A moment bootstrap for the ionic Hubbard model on the simple cubic lattice at n = 5/8

Spin-½ electrons move on an infinite three-dimensional lattice with sites A and B in each cell. Each cell's bonds, with the far end's cell offset in brackets, are A–B, B–A(1,0,0), B–A(0,1,0), B–A(0,0,1), B–A(0,1,1), A–B(1,−1,−1). Each site has six bonds.

  H = −Σ_bonds t T_ij + Σ_sites [U d_i + ε n_i],

with T_ij = Σ_σ (c†_iσ c_jσ + h.c.), n_i = n_i↑ + n_i↓ and d_i = n_i↑ n_i↓. Here t = 1 and U = 2; ε = −1 on A; ε = 1 on B. There are n = 5/8 electrons per site, or 5/4 per cell, and e is the ground-state energy per site. Which families of operators raise the lower bound on e most?

Bounds on e are rounded outwards (lower ones down, upper ones up). Gaps and percentages come from the rounded bounds.

For any operators O_a, the matrix ⟨O_a† O_b⟩ is positive semidefinite. The expectation values (moments) of a ground state averaged over the symmetries of H obey this. So the least energy of all symmetric moments that do, and that have the given density, is a lower bound, which a sum of squares certifies. Sites are named by position, so B100 is site B of cell (1,0,0). The equations of motion
  [c↑(A111), H] = −[c↑(B011) + c↑(B100) + c↑(B101) + c↑(B110) + c↑(A111) + c↑(B111) + c↑(B200)] + 2 n↓(A111) c↑(A111),
  [c↑(B100), H] = −[c↑(A011) + c↑(A100) + c↑(A101) + c↑(A110) + c↑(A111) + c↑(A200)] + c↑(B100) + 2 n↓(B100) c↑(B100)
suggest which O to try.

Positive density matrices on single bonds, kept throughout, give e ≥ −3.6788. At that optimum the amplitudes g = ⟨c†_i↑ c_j↑⟩ around site A have Σg² = 6 × 0.3083² ≈ 0.570, above Pauli's limit ⟨n↑⟩(1 − ⟨n↑⟩) = 0.361 × 0.639 ≈ 0.231. Operators are taken from windows: those of radius 0 to 2, counted in bonds, around the sites A000 B000 hold 2, 12 and 38 sites. Taking as O every c_i and c†_i in the largest window gives −2.0064. That optimum has Σg² = 6 × 0.152² ≈ 0.139. The site is empty, spin up, spin down or doubly occupied with probabilities 0.197, 0.4015, 0.4015 and 0, for which Cauchy–Schwarz allows 0.4015(√0.197 + √0)² ≈ 0.079, so no state has these moments. Adding b_iσ = (2n_i,−σ − 1)c_iσ gives −1.8531. With windows of radius 0, 1 and 2 this bound is −3.6788, −1.9820 and −1.8531.

Upper bounds come from trial states. Uncorrelated sites, filled at random so as to minimize just the on-site terms, have energy −0.375. A Hartree–Fock state with no appreciable local spins and about equal densities on equivalent sites gives e ≤ −1.6593. Separate rods holding 2/3 of the bonds, in matrix-product states of bond dimension 50, give e ≤ −1.3435. A gap is the distance from a lower bound to −1.6593, relative to the energy −0.375 + 1.6593 = 1.2843 gained over the uncorrelated sites.

Each round now tries every remaining family and keeps the best. One-site operators fill the window of radius 2, and the others that of radius 1, which has 15 bonds. Here a pair i, j is a bond; l is two bonds from i; ñ_i = n_i − 1; S is the spin. Adjoints and all spin components are included. The 4-site ρ is the density matrix of the sites A011 B011 B100 A111. A ground state also has ⟨[H, O]⟩ = 0, which is tried for number-conserving O of low degree whose equation needs no new moments. Each entry is the rise of the rounded lower bound, in percent of the distance 0.1938 from −1.8531 to the upper bound, and 0 stands for anything under 0.05.
family | new moments at first | round 1 | round 2 | round 3 | round 4
{n_i, n_i², S_i, c†_i c_j} | 203 | 0 | 0 | 0 | 0
{c_i c_i, c_i c_j} | 68 | 0 | 0 | 0 | 0
ñ_i c_j | 141 | 1.1 | 2.0 | kept | kept
S_i c_j | 168 | 2.3 | kept | kept | kept
c†_i c_j c_j | 141 | 0.1 | 0.2 | 0.1 | 1.8
S_i S_j | 31 | 0 | 0 | 0 | 0
{c†_i b_j, b†_i b_j} | 291 | 0 | 0 | 0 | 0
ñ_i b_j | 141 | 0.1 | 0.1 | 0.1 | 0.1
c_i c_l | 92 | 0 | 0 | 0 | 0
ñ_i c_l | 334 | 0.1 | 0.1 | 0.2 | 0.2
4-site ρ | 288 | 0 | 0.1 | 0 | 0
⟨[H, O]⟩ = 0 | 0 | 1.5 | 1.9 | 1.4 | kept
Once ⟨[H, O]⟩ = 0 is in, the gain from c†_i c_j c_j grows from 0.1% to 1.8%.

In the ladder each row adds to those above it. The last columns are some uncertified means at one optimum. Sums and limits use their unrounded values.
added | moments | largest matrix | seconds for this solve alone | lower bound | gap | d_i on A | n_i on A | d_i on B | n_i on B | T_ij | Σg² | its Cauchy–Schwarz limit
bonds only | 14 | 4 | <0.1 | −3.6788 | 157% | 0.076 | 0.722 | 0.041 | 0.528 | 1.233 | 0.570 | 0.216
c_i | 34 | 38 | <0.1 | −2.0064 | 27% | 0.000 | 0.803 | 0.000 | 0.447 | 0.610 | 0.139 | 0.079
b_i | 82 | 76 | 0.2 | −1.8531 | 15% | 0.083 | 0.800 | 0.027 | 0.450 | 0.596 | 0.133 | 0.213
S_i c_j | 250 | 106 | 0.7 | −1.8487 | 15% | 0.086 | 0.799 | 0.035 | 0.451 | 0.599 | 0.134 | 0.215
ñ_i c_j | 443 | 136 | 1 | −1.8449 | 14% | 0.092 | 0.793 | 0.036 | 0.457 | 0.602 | 0.136 | 0.220
⟨[H, O]⟩ = 0 | 443 | 136 | 1 | −1.8421 | 14% | 0.096 | 0.808 | 0.033 | 0.442 | 0.596 | 0.133 | 0.221
c†_i c_j c_j | 686 | 166 | 3 | −1.8386 | 14% | 0.100 | 0.807 | 0.035 | 0.443 | 0.597 | 0.134 | 0.223

From the bound −1.8386 after round 4, leaving out c_i costs 0.2751; b_i costs 0.0743; S_i c_j costs 0.0083; ⟨[H, O]⟩ = 0 costs 0.0061; ñ_i c_j costs 0.0060; c†_i c_j c_j costs 0.0035.

The gap 0.1793 of the best bound splits among the terms of H by the difference of their uncertified means:
term | coefficient per site | mean in the bound | in the best trial state | part of the gap
d_i on A | 1 | 0.1002 | 0.1680 | 0.0678
n_i on A | −0.5 | 0.8068 | 0.8197 | −0.0065
d_i on B | 1 | 0.0347 | 0.0463 | 0.0116
n_i on B | 0.5 | 0.4432 | 0.4303 | −0.0065
T_ij | −3 | 0.5972 | 0.5596 | 0.1128
These approximate parts add up to 0.1792.

Result: −1.8386 ≤ e ≤ −1.6593, a gap of 14%.